Twelve impenetrable particles of unequal masses

Point particles of masses 1, 2, 2, 1, 2, 1, 1, 1, 2, 1, 1 and 2 keep that order in a hard box of length 1. H = −Σ(1/mᵢ)∂ᵢ², and ψ vanishes at every contact, so this is a billiard in a 12-simplex. Bound its ground energy E, in units of π².

Bounds are rounded outwards (lower ones down, upper ones up). Percentages come from the printed bounds.

Equal masses m are free fermions with E = 650/m, and adding mass lowers E, so 325 ≤ E ≤ 650.

Let s₀, …, s₁₂ be the gaps. Their product φ is positive, and its local energy Hφ/φ, whose minimum is a lower bound (Barta), is 2/(s₀s₁) + 1/(s₁s₂) + 1/(s₂s₃) + 2/(s₃s₄) + 1/(s₄s₅) + 2/(s₅s₆) + 2/(s₆s₇) + 2/(s₇s₈) + 1/(s₈s₉) + 2/(s₉s₁₀) + 2/(s₁₀s₁₁) + 1/(s₁₁s₁₂). Apply AM–GM with the weights (8, 4, 4, 7, 4, 6, 5, 6, 4, 6, 6, 6)/66. The resulting monomial is least at s = (8, 12, 8, 11, 11, 10, 11, 11, 10, 10, 12, 12, 6)/132, so π²E ≥ 8×66³/(5⁵·6³⁰·7⁷·8⁴⁰·10³⁰·11⁴⁴·12⁴²)^(1/66), or E ≥ 307.7.

Dropping the kinetic energy of every (k + 1)-th particle turns it into a wall that may stand anywhere. A block between walls costs e/length², and by Hölder the blocks together cost at least (Σ∛e)³. Unequal blocks are triangles and tetrahedra, certified by finite elements. Their e and all cube roots are rounded down.

k | frozen particles | blocks' masses and e | cost
1 | 1, 3, 5, 7, 9, 11 | (2) 1/2; (1) 1; (1) 1; (1) 1; (1) 1; (2) 1/2 | (0.793 + 1 + 1 + 1 + 1 + 0.793)³ ≥ 174.3
1 | 2, 4, 6, 8, 10, 12 | (1) 1; (2) 1/2; (2) 1/2; (1) 1; (2) 1/2; (1) 1 | (1 + 0.793 + 0.793 + 1 + 0.793 + 1)³ ≥ 155.6
2 | 1, 4, 7, 10 | (2, 2) 5/2; (2, 1) 3.643; (1, 2) 3.643; (1, 2) 3.643 | (1.357 + 1.538 + 1.538 + 1.538)³ ≥ 212.8
2 | 2, 5, 8, 11 | (1) 1; (2, 1) 3.643; (1, 1) 5; (2, 1) 3.643; (2) 1/2 | (1 + 1.538 + 1.709 + 1.538 + 0.793)³ ≥ 284.6
2 | 3, 6, 9, 12 | (1, 2) 3.643; (1, 2) 3.643; (1, 1) 5; (1, 1) 5 | (1.538 + 1.538 + 1.709 + 1.709)³ ≥ 273.8
3 | 1, 5, 9 | (2, 2, 1) 9.163; (1, 1, 1) 14; (1, 1, 2) 11.25 | (2.092 + 2.410 + 2.240)³ ≥ 306.4
3 | 2, 6, 10 | (1) 1; (2, 1, 2) 8.892; (1, 1, 2) 11.25; (1, 2) 3.643 | (1 + 2.071 + 2.240 + 1.538)³ ≥ 321.2
3 | 3, 7, 11 | (1, 2) 3.643; (1, 2, 1) 11.72; (1, 2, 1) 11.72; (2) 1/2 | (1.538 + 2.271 + 2.271 + 0.793)³ ≥ 324.6
3 | 4, 8, 12 | (1, 2, 2) 9.163; (2, 1, 1) 11.25; (2, 1, 1) 11.25 | (2.092 + 2.240 + 2.240)³ ≥ 283.8

Each particle moves in k of its k + 1 rows, so E ≥ 174.3 + 155.6 ≥ 329.9, E ≥ (212.8 + 284.6 + 273.8)/2 ≥ 385.6 and E ≥ (306.4 + 321.2 + 324.6 + 283.8)/3 ≥ 412.0. From above, try Πsᵃ, with a power a for each gap.

gap | adjacent Σ1/m | a | Σ(1/m)/(2a − 1) | mean s
s₀ | 1 | 5/4 | 2/3 | 3.5/51.5 = 0.068
s₁ | 1 + 1/2 = 3/2 | 3/2 | 3/4 | 4/51.5 = 0.078
s₂ | 1/2 + 1/2 = 1 | 5/4 | 2/3 | 3.5/51.5 = 0.068
s₃ | 1/2 + 1 = 3/2 | 3/2 | 3/4 | 4/51.5 = 0.078
s₄ | 1 + 1/2 = 3/2 | 3/2 | 3/4 | 4/51.5 = 0.078
s₅ | 1/2 + 1 = 3/2 | 3/2 | 3/4 | 4/51.5 = 0.078
s₆ | 1 + 1 = 2 | 7/4 | 4/5 | 4.5/51.5 = 0.087
s₇ | 1 + 1 = 2 | 7/4 | 4/5 | 4.5/51.5 = 0.087
s₈ | 1 + 1/2 = 3/2 | 3/2 | 3/4 | 4/51.5 = 0.078
s₉ | 1/2 + 1 = 3/2 | 3/2 | 3/4 | 4/51.5 = 0.078
s₁₀ | 1 + 1 = 2 | 7/4 | 4/5 | 4.5/51.5 = 0.087
s₁₁ | 1 + 1/2 = 3/2 | 3/2 | 3/4 | 4/51.5 = 0.078
s₁₂ | 1/2 | 1 | 1/2 | 3/51.5 = 0.058

With Σ(2a + 1) = 51.5 and the fourth column's sum, Dirichlet's integral gives π²E ≤ 50.5×49.5×(569/60)/4. A polynomial factor improves on it:

degree | terms | E ≤ | excess over 412.0 | time
0 | 1 | 600.5 | 46% | 7 ms
1 | 13 | 600.2 | 46% | 7 ms
2 | 91 | 554.0 | 34% | 20 ms
3 | 455 | 543.5 | 32% | 0.9 s

So 412.0 ≤ E ≤ 543.5, where the lower bound is that of k = 3. The last trial state has the mean gaps (0.067, 0.078, 0.068, 0.078, 0.078, 0.079, 0.087, 0.087, 0.079, 0.079, 0.087, 0.078, 0.055).